Sums of squares for a spin-½ chain with ZZZ, XX and ZZ terms

Each site n ∈ ℤ has a spin ½, with Pauli matrices Xₙ, Yₙ, Zₙ, and

H = Σₙ [−ZₙZₙ₊₁Zₙ₊₂ − 0.5 XₙXₙ₊₁ + 0.25 ZₙZₙ₊₁].

Bound the ground-state energy per site, e, by writing H as a constant plus squares.

Bounds are rounded outwards (lower ones down, upper ones up), but values after ≈ are rounded to the nearest. Gaps come from the printed numbers, unless stated otherwise.

Term by term, e ≥ −1.75. Anticommuting terms do better: (−Z₁Z₂Z₃ − 0.5X₃X₄)² = 1.25, which leaves 0.25Z₁Z₂, so e ≥ −0.25 − √1.25 ≥ −1.369.

A square A†A has a nonnegative mean, and a Pauli string's lies in [−1, 1]. Write ≃ for equality once summed over translates.
A = 1 − 6Z₃ + 6Z₁Z₂ + 3iY₃X₄ has A†A = 82 − 12Z₃ + 12Z₁Z₂ − 36X₃X₄ − 72Z₁Z₂Z₃ ≃ 82 − 12Z₁ − 36X₁X₂ + 12Z₁Z₂ − 72Z₁Z₂Z₃.
B = X₂X₃ − iY₂X₃ + Z₁X₂X₃ has B†B = 3 + 2Z₁ + 2Z₂ + 2Z₁Z₂ ≃ 3 + 4Z₁ + 2Z₁Z₂.
The summand of H is then ≃ (1/72) A†A + (1/24) B†B − 91/72, so e ≥ −91/72 ≈ −1.2639.

A better choice:
C = 7 + Z₂Z₃ − 3X₃X₄ − 6Z₁Z₂Z₃ has C†C = 95 − 12Z₁ + 14Z₂Z₃ − 42X₃X₄ − 84Z₁Z₂Z₃ ≃ 95 − 12Z₁ − 42X₁X₂ + 14Z₁Z₂ − 84Z₁Z₂Z₃.
D = 1 + Z₁ + Z₂ + Z₁Z₂ has D†D = 4 + 4Z₁ + 4Z₂ + 4Z₁Z₂ ≃ 4 + 8Z₁ + 4Z₁Z₂.
The summand of H is then ≃ (1/84) C†C + (1/56) D†D − 101/84 + (1/84) Z₁Z₂, so e ≥ −101/84 − 1/84 = −17/14 ≈ −1.2143.

Matrix-product states of bond dimension χ give e ≤ −1.141 (χ = 2) and −1.142 (χ = 4 to 32). From its unrounded means, the best has ⟨C†C⟩ = 5.1 and ⟨D†D⟩ = 0.17. With their weights these contribute 0.061 + 0.003 = 0.064 to its excess of about 0.072 over −17/14, and the leftover strings the rest. The best product state found has −1.0833, which puts the correlation energy at about 0.0587. Gaps to −1.142 below are fractions of that.

A semidefinite program finds the best squares built from all strings, of limited length, in a window of sites, with leftover terms of H bounded by their size:

most factors | most sites spanned | window | strings | e ≥ | gap | time
1 | 1 | 4 | 13 | −1.75 | 10× | 0.01 s
1 | 1 | 12 | 37 | −1.75 | 10× | 0.02 s
2 | 2 | 4 | 40 | −1.197 | 94% | 0.02 s
2 | 2 | 10 | 112 | −1.178 | 61% | 0.08 s
2 | 3 | 6 | 100 | −1.182 | 68% | 0.07 s
3 | 3 | 4 | 112 | −1.185 | 73% | 0.05 s
3 | 3 | 6 | 208 | −1.182 | 68% | 0.3 s
2 | 3 | 10 | 184 | −1.164 | 37% | 0.4 s
3 | 3 | 8 | 304 | −1.161 | 32% | 3 s
3 | 4 | 6 | 397 | −1.182 | 68% | 3 s

So −1.161 ≤ e ≤ −1.142. The lower bound comes from the row (3, 3, 8), by a separate certificate that is not printed. The row (2, 3, 10) falls from −1.164 to −1.182 when the squares may not use Zₙ anywhere, −1.176 without ZₙZₙ₊₁, −1.168 without YₙXₙ₊₁, −1.168 without XₙYₙ₊₁ and −1.166 without XₙXₙ₊₁. Dropping XₙZₙ₊₁, ZₙXₙ₊₁ or ZₙYₙ₊₁ alone widens its unrounded gap by under 2%. Other strings, which it uses no more than these, were not tested.

uncertified mean | best row's optimum | trial state
ZₙZₙ₊₁Zₙ₊₂ | 0.925 | 0.943
XₙXₙ₊₁ | 0.310 | 0.240
ZₙZₙ₊₁ | −0.320 | −0.320
Zₙ | −0.316 | −0.319